7 to 200 bosons with springs and a Gaussian force in one dimension

N identical bosons move in the one-dimensional continuum at zero total momentum, with H = Σpᵢ²/2m + Σv(rᵢⱼ) and
v(r) = r² + 30 exp(−(r/0.4)²).
Units are ħ = m = 1. Bound ε, the ground-state energy divided by the number of pairs N(N − 1)/2, for N = 7, 25, 40 and 200.

Bounds are rounded outwards (lower ones down, upper ones up), as are the terms that add up to them. Percentages come from the printed numbers.

H is the sum over pairs of h = ap² + v with a = 2/N, so ε is at least h's lowest level (Hall–Post). Averaging over triples or quadruples instead needs the ground state of three or four bosons with ħ²/m = 3a/2 or 2a, which Temple's inequality can enclose. A real state also has a structure factor S(q) = 1 + (N − 1)⟨exp(iq·r)⟩ ≥ 0, which the pair problem ignores. Any φ with a positive Fourier transform makes use of it: Σφ(rᵢⱼ) ≥ −Nφ(0)/2, so ε is at least the lowest level of h − φ, less φ(0)/(N − 1). For φ = Σc exp(−(r/b)²) the condition is Σcb exp(−b²q²/4) > 0, which is checked for all q. Where S is negative, φ is fitted with up to two, four and six Gaussians, and a fit is shown only if it closes a further 1% of the gap. From above, a Gaussian in which r has variance s gives ε ≤ a/4s + s + 30/√(1 + 12.5s), and a Hartree state puts every particle in one even orbital of freer shape.

N = 7. At a ≈ 0.2857, ε ≥ 2.54. Three bosons could give at most 10.48/3, but no gain was certified. Four bosons could give at most 26.05/6, but no gain was certified. The lowest level of h has S(2.50) ≈ −3.18, which no real state can have. With φ = 35.6 exp(−(r/0.8)²) − 25.8 exp(−(r/1.1)²), ε ≥ 5.01 − 9.8/6 ≥ 3.37 (0.2 s). With φ = 21.8 exp(−(r/0.73)²) + 9.7 exp(−r²) − 31.4 exp(−(r/1.5)²) + 10.4 exp(−(r/2.1)²), ε ≥ 5.67 − 10.5/6 ≥ 3.92 (0.7 s). At s = 2.56, ε ≤ 0.03 + 7.79 = 7.82, and the Hartree state gives 7.60.

N = 25. At a = 0.08, ε ≥ 1.84. Three bosons could give at most 7.98/3, but no gain was certified. Four bosons could give at most 20.67/6, but no gain was certified. The lowest level of h has S(2.81) ≈ −18.2, which no real state can have. With φ = 57.4 exp(−(r/0.71)²) − 40.7 exp(−r²), ε ≥ 5.34 − 16.7/24 ≥ 4.64 (0.5 s). With φ = 44.2 exp(−(r/0.5)²) − 25.5 exp(−(r/0.71)²) + 20.7 exp(−r²) − 17.5 exp(−(r/1.4)²), ε ≥ 6.05 − 21.9/24 ≥ 5.13 (1.0 s). With six Gaussians, ε ≥ 6.81 − 22.7/24 ≥ 5.86 (1.9 s). At s = 2.55, ε ≤ 0.01 + 7.79 = 7.80, and the Hartree state gives 7.57.

N = 40. At a = 0.05, ε ≥ 1.67. Three bosons could give at most 7.37/3, but no gain was certified. Four bosons could give at most 19.34/6, but no gain was certified. The lowest level of h has S(2.90) ≈ −31.5, which no real state can have. With φ = 65.1 exp(−(r/0.69)²) − 46.3 exp(−(r/0.97)²), ε ≥ 5.15 − 18.8/39 ≥ 4.66 (0.7 s). With φ = 45.5 exp(−(r/0.48)²) − 29.4 exp(−(r/0.69)²) + 24.7 exp(−(r/0.97)²) − 18.2 exp(−(r/1.4)²), ε ≥ 6.15 − 22.6/39 ≥ 5.57 (1.1 s). With six Gaussians, ε ≥ 6.60 − 21.6/39 ≥ 6.04 (2.5 s). At s = 2.54, ε ≤ 0.01 + 7.79 = 7.80, and the Hartree state gives 7.57.

N = 200. At a = 0.01, ε ≥ 1.30. The lowest level of h has S(3.17) ≈ −181, which no real state can have. With φ = 84.1 exp(−(r/0.63)²) − 60.2 exp(−(r/0.88)²), ε ≥ 4.40 − 23.9/199 ≥ 4.27 (1.1 s). With φ = 48.3 exp(−(r/0.44)²) − 42 exp(−(r/0.63)²) + 41.9 exp(−(r/0.88)²) − 24.2 exp(−(r/1.3)²), ε ≥ 6.02 − 24/199 ≥ 5.89 (2.5 s). With six Gaussians, ε ≥ 6.30 − 23.7/199 ≥ 6.18 (3.3 s). At s = 2.54, ε ≤ 0.01 + 7.79 = 7.80, and the Hartree state gives 7.56.

Summary. The Hall–Post gap runs up to the Hartree bound, so it includes that state's own error. It is relative to the Hartree state's height above min v ≈ 1.00, and the next column gives the share of it that this step closes.
N | Hall–Post gap | φ | energy per particle
7 | 77% | 27% | [11.76, 22.80]
25 | 87% | 70% | [70.32, 90.84]
40 | 90% | 74% | [117.7, 147.7]
200 | 95% | 78% | [614.9, 752.3]